The critical coupling of a finite-range well on the half-line

A particle on the half-line x > 0, with ψ(0) = 0, has H = p² − λv, with ħ = 1, v = 1/x − x for 0 < x < 1 and v = 0 beyond. Enclose the coupling λ₁ above which it has a negative level.

Bounds are rounded outwards (lower ones down, upper ones up), and β is rounded up. Gaps and percentages come from the rounded numbers as printed.

Writing ψ = xf(x) makes f a radial function in 3 dimensions, with ∇²f = f″ + 2f′/x and weight x². At zero energy f ∝ 1/x outside, so f′(1) = −f(1). Let G invert f ↦ −∇²f; here Gxⁿ = (n + 3 − xⁿ⁺²)/((n + 2)(n + 3)). Then 1/λ₁ is the top eigenvalue of the positive Birman–Schwinger operator K = Gv. The trace of K is (Gv)(0) = 1 − 1/3 = 2/3, so λ₁ ≥ 3/2 = 1.5.

For f > 0 and g = Kf, −∇²g = vf, so Barta's inequality and the Rayleigh quotient of g give inf f/g ≤ λ₁ ≤ ∫vfg/∫vg². Integrals use ∫xⁿ = 1/(n + 3) with the weight.

With f = 1, vf = 1/x − x and g = (1/12)h, where h = 8 − 6x + x³.
  (8 − 6x + x³)(f/g − 3/2) = 9x − 3x³/2 = x(1 − x)(3/2 + 3x/2) + 15x/2 ≥ 0
  ∫vfh = 4 − 2 − 2 + 7/5 − 1/7 = 44/35
  ∫vh² = 32 − 32 − 7 + 112/5 − 8 − 16/7 + 13/8 − 1/10 = 1859/280
So λ₁ ≥ 3/2 = 1.5 and λ₁ ≤ 12·(44/35)/(1859/280) = 384/169 < 2.273.

By the trace, K's other eigenvalues are at most 2/3 − 169/384 ≤ 0.23 = β. This f has ∫vf² = 1/2 − 1/4 = 1/4, and Temple's inequality for K gives λ₁ ≥ (∫vfg − β∫vf²)/(∫vg² − β∫vfg) = (11/105 − 0.23·(1/4))/(1859/40320 − 0.23·(11/105)) = 47640/22187 > 2.147.

So 2.147 ≤ λ₁ ≤ 2.273, a gap of 5.6% of λ₁ itself. Numerically (uncertified) λ₁ ≈ 2.2493. On the same scale the lower bounds 1.500, 1.500 and 2.147 miss it by 33%, 33% and 4.5%, and the upper by 1.1%.